An electron in a layer with a Coulomb-like wall potential and an electric field: Temple and Lehmann bounds

In effective atomic units, H = −½ d²/dz² − 0.5/z − 0.1z acts in the 1D continuum region 0 < z < 6, with ψ = 0 on both walls. The electric force is 0.1, towards the right wall. Enclose E, the lowest level.

Bounds, including intermediate ones, are rounded outwards (lower ones down, upper ones up). Gaps and percentages come from the printed numbers.

If E < ρ ≤ E₂, the second level, then (H − E)(H − ρ) ≥ 0. That gives Temple's E ≥ ⟨H⟩ − variance/(ρ − ⟨H⟩) whenever ⟨H⟩ < ρ. The term −0.1z is at least −0.6. Removing the wall at z = 6 lowers every level, to the Coulomb level n = 2, so E₂ ≥ −0.5²/(2·2²) − 0.6 ≥ −0.6313. A share 0.48 of the kinetic energy holds −0.5/z above its level n = 1, −0.125/0.48. The other 0.52 sees the empty cavity, whose second level exceeds 0.5483, so E₂ ≥ 0.52·0.5483 − 0.125/0.48 − 0.6 ≥ −0.5754. The tangent 0.5/z ≤ (1/8)/z² + 1/2 turns the empty cavity's Bessel order 1/2 into 0. That function's second positive zero exceeds 5.52, so E₂ ≥ 5.52²/72 − 1/2 − 0.6 = −0.6768. For a higher floor, a polynomial with one node whose local energy Hψ/ψ is proved to exceed −0.023 shows that E₂ does too. Rounding down, take ρ = −0.03.

Put z = 6x and write ψ = f(x). On 0 < x < 1,
  Hf = [−5x f″ − (30 + 216x²)f]/(360x).
The measure is dx, and f needs f(0) = 0 and f(1) = 0. The first three basis functions are
  f₁ = x − x²,  Hf₁ = −1/18 + (1/12)x − (3/5)x² + (3/5)x³
  f₂ = x² − x³,  Hf₂ = −1/36 + (1/12)x² − (3/5)x³ + (3/5)x⁴
  f₃ = x³ − x⁴,  Hf₃ = −(1/12)x + (1/12)x² + (1/12)x³ − (3/5)x⁴ + (3/5)x⁵
i, j | ⟨fᵢ, fⱼ⟩ | ⟨fᵢ, Hfⱼ⟩ | ⟨Hfᵢ, Hfⱼ⟩
1, 1 | 1/30 | −133/10800 | 5393/1134000
1, 2 | 1/60 | −467/75600 | 739/302400
2, 2 | 1/105 | −47/15120 | 151/113400
1, 3 | 1/105 | −1/280 | 257/181440
2, 3 | 1/168 | −1/560 | 979/1134000
3, 3 | 1/252 | −7/7200 | 5773/8316000

Alone, f₁ has ⟨H⟩ = −133/360 ≈ −0.36944 and variance 0.006183. Subtracting 0.006183/0.3394 ≈ 0.01822 gives E ≥ −0.3877.
The 2×2 secular equation 9450ε² + 3570ε + 29 = 0 has roots −0.36947 and −0.0083058 (rounded up), so E ≤ −0.36947. Lehmann's vector, which maximizes the Temple bound, is near
  f = 2f₁ − f₂ = 2x − 3x² + x³,
  Hf = −1/12 + (1/6)x − (77/60)x² + (9/5)x³ − (3/5)x⁴,
with ⟨H⟩ = −697/1920 ≈ −0.36302 and variance 0.007070. Subtracting 0.007070/0.3330 ≈ 0.02123 gives E ≥ −0.3843.
The 3×3 secular equation 108000ε³ − 39300ε² − 30380ε − 391 = 0 has roots −0.36997, −0.013100 and 0.74697 (rounded up), so E ≤ −0.36997. Lehmann's vector is near
  f = 4f₁ − 6f₂ + 3f₃ = 4x − 10x² + 9x³ − 3x⁴,
  Hf = −1/18 + (1/12)x − (53/20)x² + (25/4)x³ − (27/5)x⁴ + (9/5)x⁵,
with ⟨H⟩ = −6443/19080 ≈ −0.33768 and variance 0.01189. Subtracting 0.01189/0.3077 ≈ 0.03864 gives E ≥ −0.3764.

More polynomials close the gap, which is given relative to Δ = E₂ − E ≈ 0.349:
functions | Ritz upper | Temple with Ritz's vector | Lehmann lower | gap/Δ | seconds
1 | −0.369 | −0.388 | −0.388 | 0.054 | 0.001
2 | −0.369 | −0.389 | −0.385 | 0.046 | 0.002
3 | −0.3699 | −0.3884 | −0.3756 | 0.016 | 0.003
4 | −0.371327 | −0.371576 | −0.371423 | 2.8e-4 | 0.006
6 | −0.371331 | −0.371378 | −0.371353 | 6.3e-5 | 0.007
8 | −0.371332468 | −0.371332530 | −0.371332492 | 6.9e-8 | 0.01

The lower bound that each floor gives, with three functions:
floor | ρ | Lehmann
free atom | −0.6313 | no bound
shared kinetic energy | −0.5754 | no bound
inverse-square tangent | −0.6768 | no bound
local energy | −0.023 | −0.37452
At ρ = −0.03, raising the lower bound from −0.3756 to −0.371332492 closes 75% of the 3-function gap.

Local-energy bounds on the same level with ∂ψ/∂z = −σψ at z = 6:
σ | lower | upper
0 | −0.53777 | −0.53776
0.2 | −0.49628 | −0.49627
2 | −0.40131 | −0.40130
∞ (ψ = 0) | −0.37134 | −0.37133